A particle in a floor plan of eleven rectangles

· · · A ·
· · · B ·
C · D E ·
F G H I J
· · K · ·

The columns are 2, 4, 4, 1 and 4 wide, and the rows, from the top, 3, 4, 2, 3 and 3 high. Bound the lowest eigenvalue λ of the continuum −∇² in the lettered region, with ψ = 0 on its walls. Where is the coarse lower bound's slack?

Bounds are rounded outwards (lower ones down, upper ones up). Gaps come from the printed bounds.

Enlarging the region lowers λ, so the enclosing 15×15 box gives λ ≥ π²(1/225 + 1/225) ≥ 0.08772. Rounding it into a disc of the same area 78 also lowers it (Faber–Krahn), so λ ≥ 2.4048²π/78 ≥ 0.2329. Along a wall-to-wall chord of length ℓ, the kinetic energy is at least π²/ℓ² per unit probability. Summed over the axis-parallel chords through a point, 1/ℓ² is 1/225 + 1/144 = 41/3600 in I; 1/225 + 1/64 = 289/14400 in H; 1/225 + 1/25 = 2/45 in F; 1/144 + 1/25 = 169/3600 in E; 1/64 + 1/25 = 89/1600 in D; 1/64 + 1/16 = 5/64 in K; and no less in A, B, C, G and J. So λ ≥ 41π²/3600 ≥ 0.1124.

The inscribed 4×8 rectangle DHK gives λ ≤ 5π²/64 ≤ 0.7711. A better trial state mixes the normalized ground states of three rectangles, each extended by zero: u₁ on DHK (4×8, level 0.7711), u₂ on DEHI (5×5, level 0.7896) and u₃ on FGHIJ (15×3, level 1.141). Where they overlap, (∫uᵢuⱼ, ∫∇uᵢ·∇uⱼ) is (0.709, 0.390) for u₁u₂; (0.475, 0.0943) for u₁u₃; (0.513, 0.226) for u₂u₃. These are rounded to the safe side, and ψ = 10u₁ + 7u₂ + 5u₃ has ∫ψ² ≥ 356.67 and ∫|∇ψ|² ≤ 224.1754, so λ ≤ 0.6286.

Hersch's method gives each shared edge its own number p, and adds p∫ψ² over that edge to the energy on one side and −p∫ψ² on the other, which changes nothing in total. Each rectangle then separates into intervals with these Robin coefficients at their ends (∞ at walls), and λ is at least the lowest rectangle's level. The table gives each interval's two coefficients and its ground state, with rounded constants and coordinates measured within the rectangle, and adds up the exact levels, each rounded down.

rectangle | x ends: ground state | y ends: ground state | level ≥
A | (∞, ∞): sin(πx) | (−3.06, ∞): sinh(3.06(3−y)) | 9.869 − 9.364 = 0.505
B | (∞, ∞): sin(πx) | (−3.06, 3.06): exp(−3.06y) | 9.869 − 9.364 = 0.505
C | (∞, ∞): sin(πx/2) | (−1.42, ∞): sinh(1.41(2−y)) | 2.467 − 1.988 = 0.479
D | (∞, 0.62): sin(0.594x) | (−0.42, ∞): sin(0.341(2−y)) | 0.353 + 0.116 = 0.469
E | (−0.62, ∞): sin(1.03(1−x)) | (−0.81, 3.06): sinh(0.766(2−y) + 0.26) | 1.057 − 0.587 = 0.470
F | (∞, −0.67): sinh(0.523x) | (∞, 1.42): sin(0.865y) | −0.274 + 0.747 = 0.473
G | (0.67, −0.79): cosh(0.790x + 1.2) | (∞, ∞): sin(πy/3) | −0.625 + 1.096 = 0.471
H | (0.79, 0.53): sin(0.470x + 0.54) | (0.47, 0.42): cos(0.491y − 0.76) | 0.220 + 0.240 = 0.460
I | (−0.53, 0.79): sinh(0.382(1−x) + 0.53) | (∞, 0.81): sin(0.790y) | −0.147 + 0.623 = 0.476
J | (−0.79, ∞): sinh(0.787(4−x)) | (∞, ∞): sin(πy/3) | −0.620 + 1.096 = 0.476
K | (∞, ∞): sin(πx/4) | (∞, −0.47): sinh(0.385y) | 0.616 − 0.149 = 0.467

Hence λ ≥ 0.460, set by H. Subdividing tightens this. Each row below uses the optimal p on its grid for the lower bound, and Rayleigh–Ritz with piecewise biquadratic functions for the upper one. Graded parts grow as 1:3:5:… from both ends.

parts per side | numbers p | functions | lower | upper | gap/upper | time
1 | 11 | 23 | 0.464 | 0.523 | 11% | 9 ms
2 equal | 66 | 133 | 0.471 | 0.515 | 8.5% | 40 ms
4 equal | 308 | 617 | 0.487 | 0.511 | 4.7% | 60 ms
8 equal | 1320 | 2641 | 0.497 | 0.509 | 2.4% | 0.2 s
8 graded | 1320 | 2641 | 0.5026 | 0.5073 | 0.93% | 0.3 s
16 graded | 5456 | 10913 | 0.5057 | 0.5071 | 0.28% | 0.8 s

The certificate's 0.460 closes 83% of the gap between Faber–Krahn's 0.2329 and the upper bound 0.5071.

With undivided rectangles, the best p makes all 11 levels equal, and their Lagrange multipliers act as probabilities. On the best trial state the 11 inequalities have a total slack of 0.5071 − 0.464 ≈ 0.043. The shares, uncertified, are:

rectangle | multiplier | trial probability | slack
H | 66.0% | 68.1% | 66.8%
D | 10.7% | 11.3% | 5.2%
K | 11.6% | 10.8% | 6.6%
I | 5.6% | 5.0% | 13.5%
G | 3.6% | 2.7% | 4.1%
J | 1.7% | 1.4% | 2.1%
E | 0.8% | 0.7% | 1.6%
the other four together | <0.1% | <0.1% | 0.1%